Josephson array at offset charge 1/2 on the two-leg ladder: moment bootstrap

On the infinite two-leg ladder, each site has a phase θ and an integer charge n = −i∂/∂θ. A site has 2 leg bonds and 1 rung bond. With ν = n − 1/2 and θ_ij = θ_i − θ_j,
H = ½ Σ ν_i² + ¼ Σ_⟨ij⟩ ν_i ν_j − ¼ Σ_leg cos θ_ij − (1/16) Σ_rung cos θ_ij.
Bound the ground-state energy per site, e.

Bounds and proved ranges are rounded outwards (lower ends down, upper ends up). Gaps come from the rounded bounds.

A first lower bound is an uncertainty relation. Let C + iS = ¼ Σ_leg exp i(θ − θ_j) + (1/16) exp i(θ − θ_rung) around a site, so that C² + S² ≤ 81/256. For A = ν − i(5/3)S, A†A ≥ 0 reads ν² ≥ (5/3)C − (25/9)S². Using 2ν_i ν_j ≥ −ν_i² − ν_j², a site's energy is at least (1/8)ν² − ½C ≥ (25/72)C² − (7/24)C − 225/2048, so e ≥ −0.172. Using instead ν² ≥ 1/4 and C ≤ 9/16 gives −1/4.

Trial states give the upper bounds 0.0258 from a mean-field product with ⟨n⟩ = 0.08 to 0.92 and |⟨exp iθ⟩| = 0.47; −0.0028 from a product of clusters of 4 sites; 0.0086, −0.0111, −0.0170 and −0.0190 from matrix-product states of bond dimension 2, 4, 8 and 12.

The bootstrap works with the moments of a large periodic lattice's ground state, which stays a ground state when averaged over the space group, complex conjugation, the global phase and (θ, ν) → (−θ, −ν). Let 1 be a neighbour of site 0 across a leg bond and 2 be a neighbour across a rung bond, and average over the choices. Products are Weyl-ordered. Then
e = ½⟨ν²⟩ + ¼⟨ν₀ν₁⟩ + (1/8)⟨ν₀ν₂⟩ − ¼⟨cos(θ₀ − θ₁)⟩ − (1/32)⟨cos(θ₀ − θ₂)⟩.
Minimizing this under constraints that the ground state obeys gives a lower bound. For any operators O, the matrix ⟨O†O′⟩ is positive (positivity), and ⟨[H, O]⟩ = 0 (stationarity). As no O can lower the energy, the matrix G(O, O′) = ½⟨O†[H, O′] + O′†[H, O]⟩ is positive too (stability). For example,
G(ν, ν) = ¼⟨cos(θ₀ − θ₁)⟩ + (1/32)⟨cos(θ₀ − θ₂)⟩
G(exp(iθ), exp(iθ)) = 1/2

The first rung is positivity for the operators 1, ν₀, and ν_j and exp ±iθ_0j for the 3 neighbours j of site 0. Later rungs add stationarity and stability, which grow with the moments in use, and these groups of operators (not counting any that the first rung has):
phases (28 operators): exp iθ within seven steps
far (48 operators): ν and exp iθ_ij on bonds with an end within three steps
two-step (14 operators): exp iθ_ik for two-step paths ijk that contain site 0
doubles (24 operators): exp 2iθ_ij on bonds at site 0, and exp ±i(θ_ji + θ_jk) for paths ijk that contain site 0
kicks (20 operators): exp iθ_i times 1, ν_i, ν_j or exp iθ_ij on the same bonds
currents (12 operators): ν_i exp ±iθ_ij there
integers: ⟨O†N(N − 1)O′⟩ is positive for phase factors O, as N = n₀ or n₀ + n_j is a whole number
Each dual certificate is checked in interval arithmetic. Its residual is controlled by a priori bounds from ⟨ν²⟩ ≤ 4.0, which holds because e is at most the energy of n = 0.

Each row keeps the earlier constraints. Where there was a choice, the first column shows the gap that each candidate would leave, and the best was taken. Gaps to −0.0190 are relative to the best trial state's gain over the state n = 0, which is 7/32 + 0.0190 ≈ 0.2378.
gap if added | added | moments | largest matrix | e ≥ | gap | seconds (other candidates excluded)
– | first rung | 13 | 11 | −0.0958 | 32% | 0.02
phases 32%, far 28%, two-step 28%, doubles 23%, kicks 22%, currents 22%, integers 30%, stationarity 32%, stability 32% | kicks | 40 | 20 | −0.0708 | 22% | 0.03
phases 19%, far 18%, two-step 20%, doubles 22%, currents 22%, integers 20%, stationarity 22%, stability 20% | far | 101 | 59 | −0.0629 | 18% | 0.07
phases 18%, two-step 18%, doubles 18%, currents 17%, integers 15%, stationarity 18%, stability 18% | integers | 132 | 59 | −0.0552 | 15% | 0.1
phases 15%, two-step 15%, doubles 15%, currents 13%, stationarity 15%, stability 15% | currents | 152 | 71 | −0.0505 | 13% | 0.1
phases 13%, two-step 13%, doubles 11%, stationarity 13%, stability 13% | doubles | 292 | 95 | −0.0462 | 11% | 0.3
phases 11%, two-step 11%, stationarity 11%, stability 11% | two-step | 430 | 109 | −0.0443 | 11% | 0.5
phases 11%, stationarity 11%, stability 11% | stationarity | 430 | 109 | −0.0440 | 11% | 0.5
phases 10%, stability 10% | stability | 889 | 109 | −0.0432 | 10% | 2
– | phases | 1261 | 109 | −0.0432 | 10% | 4
The last rung has 108 stationarity equations. Its gap is 14% without integers, 13% without far, 12% without currents, 11% without doubles, 11% without two-step, 11% without stationarity and still 10% without any one of stability, phases or kicks.

Some optimal moments of the first and last rungs follow. They are uncertified, and quantities at an optimum use their unrounded values. Extremizing a moment on the last rung, with the energy held below the best trial state's, proves a range for it. A dash marks a first-rung moment that isn't in e.
moment | first rung | last rung | proved range
⟨ν²⟩ | 0.15 | 0.29 | 0.25 to 0.51
⟨cos(θ₀ − θ₁)⟩ | 0.54 | 0.48 | 0.25 to 0.59
⟨cos(θ₀ − θ₂)⟩ | 0.45 | 0.37 | −0.13 to 0.57
⟨ν₀ν₁⟩ | −0.07 | −0.16 | −0.37 to −0.05
⟨cos(2θ₀ − 2θ₁)⟩ | – | 0.05 | −0.10 to 0.20
In all, −0.0432 ≤ e ≤ −0.0190.

With kicks, far, integers, currents and doubles added, at other Josephson couplings:
factor | e ≥ | trial state's e | ⟨ν²⟩
1/4 | 0.0254 | 0.0283 | 0.249 to 0.273
1/2 | 0.008 | 0.020 | 0.249 to 0.342
2 | −0.196 | −0.171 | 0.26 to 0.70
4 | −0.571 | −0.551 | 0.44 to 0.96